A dilute two-dimensional Bose gas with a hard core and one repulsive step

Spinless bosons fill the plane, with ħ = mass = 1 and a pair potential v(r) that is infinite for r < 0.6, 36 up to r = 1 and 0 beyond. We bound the ground-state energy per particle, e, in the thermodynamic limit, at the densities n = 0.00005, n = 10⁻¹⁰, n = 10⁻¹⁷ and n = 5×10⁻⁵⁸.

Bounds on e are rounded outwards (lower ones down, upper ones up), and the gaps between them come from the printed numbers. Each k² is rounded down.

Solve ∇²f = vf outwards, with I₀(κr) and K₀(κr), κ = √v: κ = 6 gives f′/f = 5.577 at r = 1. Matching ln(r/a) gives the scattering length a = exp(−1/5.577) = 0.8358. Energies marked * are in units of the dilute limit, 2πn/|ln na²|.

Dyson's lemma. If −∇²f + vf = k²f has f > 0 and f′ ≥ 0 up to R, then integrating along rays in the other particles' Voronoi cells gives H ≥ k²X/2, where X counts the particles with a neighbour within R. The others form a packing, so their share is at most 2/(√3 nR²) (Thue), and e ≥ k²(1 − share)/2.

From above, take such an f with f′(b) just above 0, scaled to 1 from b on. Its product over pairs has e = (n/2)∫g(v − ½∇²ln f) (Jackson–Feenberg). The bracket is nonnegative, and as f ≤ 1 the pair distribution obeys g ≤ f²/(1 − h)², with h = n∫(1 − f²). So e ≤ e₂/(1 − h)², where e₂ = (n/2)∫(f′² + vf²).

Quantity | n = 0.00005 | n = 10⁻¹⁰ | n = 10⁻¹⁷ | n = 5×10⁻⁵⁸
na² | 0.0000349 | 6.99×10⁻¹¹ | 6.99×10⁻¹⁸ | 3.49×10⁻⁵⁸
R | 220 | 150000 | 4.7×10⁸ | 6.7×10²⁸
k² | 0.00000851 | 7.82×10⁻¹² | 4.66×10⁻¹⁹ | 6.77×10⁻⁶⁰
packed share | 0.477 | 0.513 | 0.5227 | 0.514
e* ≥ | 0.0726 | 0.0708 | 0.0699 | 0.0692
b | 60 | 40000 | 1.5×10⁸ | 2×10²⁸
h | 0.06908 | 0.02390 | 0.01885 | 0.00483
e₂* | 1.26316 | 1.10913 | 1.05262 | 1.0162
e* ≤ | 1.4576 | 1.1642 | 1.0935 | 1.0261

Cells (Lieb–Yngvason). In Neumann cells of side ℓ, keep a share η of the kinetic energy, with gap Δ = ηπ²/(2ℓ²), and turn the rest into UX, with U = (1 − η)k²/2. In the constant state |0⟩ of p particles, let q be the chance that a pair is within R, and q₀ ≤ 1 its value without walls. Then ⟨X⟩ ≥ x = p(q/q₀)(1 − (1 − q₀)^(p−1)), and counting pairs gives ⟨X²⟩/⟨X⟩ ≤ w = min(p, p(p − 1)q[2 + (p − 2)(4q₀ + (p − 3)q)]/x). Since X ≥ X|0⟩⟨0|X/⟨X⟩, the cell's energy Eₚ is at least the smaller root of E² − (Δ + Uw)E + ΔUx, and E₁ = 0. If Eₚ ≥ μp − c up to a p at which Eₚ ≥ μp, superadditivity extends that to all p, and e ≥ μ − c/(nℓ²). The tables show a few p, and their x, w and Eₚ* use unrounded inputs.

n = 0.00005: ℓ = 200, R = 65, k² = 0.000129 and η = 0.64 give Δ* = 2.58, U* = 0.758 and q = 0.2459. Take μ* = 0.22016.
p | 2 | 3 | 5
x | 0.4917 | 1.230 | 2.966
w | 2.000 | 3.000 | 5.000
Eₚ* | 0.25012 | 0.56056 | 1.1010
Eₚ* − μ*p | −0.1902 | −0.09992 | 0.0002
The worst of all p ≤ 5 is p = 1, so e* ≥ 0.22016 − 0.22016/2, which certifies 0.110.

n = 10⁻¹⁰: ℓ = 140000, R = 44000, k² = 1.01×10⁻¹⁰ and η = 0.49 give Δ* = 4.59, U* = 0.959 and q = 0.2324. Take μ* = 0.3331.
p | 2 | 4 | 6
x | 0.4648 | 2.013 | 3.792
w | 2.000 | 4.000 | 6.000
Eₚ* | 0.3312 | 1.231 | 2.001
Eₚ* − μ*p | −0.335 | −0.1014 | 0.0024
The worst of all p ≤ 6 is p = 2, so e* ≥ 0.3331 − 0.335/1.96, which certifies 0.162.

n = 10⁻¹⁷: ℓ = 4.5×10⁸, R = 1.5×10⁸, k² = 4.86×10⁻¹⁸ and η = 0.36 give Δ* = 5.52, U* = 0.978 and q = 0.2565. Take μ* = 0.3854.
p | 2 | 4 | 6
x | 0.5129 | 2.128 | 3.893
w | 2.000 | 4.000 | 6.000
Eₚ* | 0.3907 | 1.437 | 2.316
Eₚ* − μ*p | −0.3801 | −0.1046 | 0.0036
The worst of all p ≤ 6 is p = 1, so e* ≥ 0.3854 − 0.3854/2.025, which certifies 0.195.

n = 5×10⁻⁵⁸: ℓ = 7.4×10²⁸, R = 1.9×10²⁸, k² = 8.58×10⁻⁵⁹ and η = 0.3 give Δ* = 11.4, U* = 1.26 and q = 0.1641. Take μ* = 0.5348.
p | 2 | 6 | 9
x | 0.3283 | 3.265 | 6.019
w | 2.000 | 6.000 | 9.000
Eₚ* | 0.3484 | 2.930 | 4.832
Eₚ* − μ*p | −0.7212 | −0.2788 | 0.0188
The worst of all p ≤ 9 is p = 2, so e* ≥ 0.5348 − 0.7212/2.738, which certifies 0.271.

Result | n = 0.00005 | n = 10⁻¹⁰ | n = 10⁻¹⁷ | n = 5×10⁻⁵⁸
e* ≥, cells reoptimized for Temple's Ux(Δ − Uw)/(Δ − Ux) | 0.0788 | 0.127 | 0.167 | 0.246
best gap/upper bound | 92% | 86% | 82% | 74%